10 repelling beads joined by 11 springs

Classical beads a to j move in three dimensions. Each of the springs ab, bc, bh, cd, de, dj, ef, fg, fj, gh, hi has the energy r²/2, and each of the 45 pairs of beads adds 1/r, r being their distance. Springs can cross. Enclose the lowest energy E₀.

Bounds are rounded outwards (lower ones down, upper ones up), the best c down, and energies in other dimensions up. Gaps come from the printed bounds.

For any w > 0, 1/r ≥ m(w) − wr²/2 with m = (3/2)w^(1/3), and equality at w = 1/r³. Giving each pair a weight w leaves Σ m(w) plus a quadratic form in the positions, with the matrix Ω = L − L(w), where L is the springs' graph Laplacian and L(w) that of the weights. So Ω ⪰ 0 proves E₀ ≥ Σ m(w).

Equal weights. The degrees are 1, 3, 2, 3, 2, 3, 2, 3, 1, 2, and det(λ − L) = λ(λ − 2)(λ² − 4λ + 2)(λ² − 6λ + 6)(λ⁴ − 10λ³ + 32λ² − 36λ + 10). Its lowest nonzero root, 0.4071, must cover the eigenvalue 10w of L(w), so w = 0.04071 and E₀ ≥ 23.22.

Paths. There are 11, 14, 14, 6 pairs at graph distances D = 1, 2, 3, 4. Try w = c/D³. By Cauchy–Schwarz a pair's r² is at most D times the sum of r² along a shortest path, so it loads each spring there by c/D², shared equally among such paths. The loads, divided by c, are
bh: 1 + 4/4 + 6/9 + 2/16 = 2.7917
bc gh: 1 + 3/4 + 6/9 + 3/16 = 2.6042
cd fg: 1 + 3/4 + 5/9 + 3/16 = 2.4931
ab hi: 1 + 2/4 + 3/9 + 3/16 = 2.0208
de dj ef fj: 1 + 2/4 + 2/9 + 1/16 = 1.7847
Loads up to 1 keep Ω ⪰ 0, so c ≈ 0.3582. The unrounded c gives m ≈ 1.0653, 0.5326, 0.3551, 0.2663 and E₀ ≥ 25.74. Testing Ω directly allows c = 0.4834, for 28.44.

Free weights. E is convex in the Gram matrix of the beads, so its minimum in 9 dimensions is easy to find, and its unrounded distances give the best w, here rounded down.
pairs | D | r | w | m
ab hi | 1 | 1.260 | 0.499 | 1.1898
bc gh | 1 | 1.443 | 0.332 | 1.0387
bh | 1 | 1.536 | 0.275 | 0.9754
cd fg | 1 | 1.450 | 0.327 | 1.0334
de dj ef fj | 1 | 1.239 | 0.526 | 1.2108
ac gi | 2 | 2.338 | 0.0782 | 0.6414
ah bi | 2 | 2.529 | 0.0618 | 0.5930
bd fh | 2 | 2.734 | 0.0489 | 0.5485
bg ch | 2 | 2.458 | 0.0673 | 0.6101
ce cj eg gj | 2 | 2.428 | 0.0698 | 0.6176
df | 2 | 1.728 | 0.193 | 0.8668
ej | 2 | 1.394 | 0.368 | 1.0749
ad fi | 3 | 3.774 | 0.0185 | 0.3967
ag ci | 3 | 3.679 | 0.02 | 0.4072
ai | 3 | 3.130 | 0.0326 | 0.4792
be bj eh hj | 3 | 3.441 | 0.0245 | 0.4357
bf dh | 3 | 3.183 | 0.031 | 0.4712
cf dg | 3 | 2.561 | 0.0595 | 0.5856
cg | 3 | 2.578 | 0.0583 | 0.5816
ae aj ei ij | 4 | 4.589 | 0.0103 | 0.3264
af di | 4 | 4.433 | 0.0114 | 0.3376
Ω has the diagonal 0.258, 1.636, 0.918, 1.259, 0.371, 1.259, 0.918, 1.636, 0.258, 0.371, and exact elimination finds only the positive pivots 0.258, 0.663, 0.493, 0.485, 0.09, 0.182, 0.02, 0.04, 0.0008. So E₀ ≥ 30.046. Weights of 14 digits (<0.01 s) give 30.064277, and with the best of 150 descents in 3D,
30.064277 ≤ E₀ ≤ 30.064278.

Relative to the upper bound, the gap is 23% with equal weights, 14% with paths, 5.4% with the best c and under 0.0001% with free weights. The relaxed optimum spans 3 dimensions (numerically), with Σx² = 25.7, 10.9, 0.972 along its principal axes. The best energies found in 1D (37.6772) and in 2D (30.4700) obey the same bound.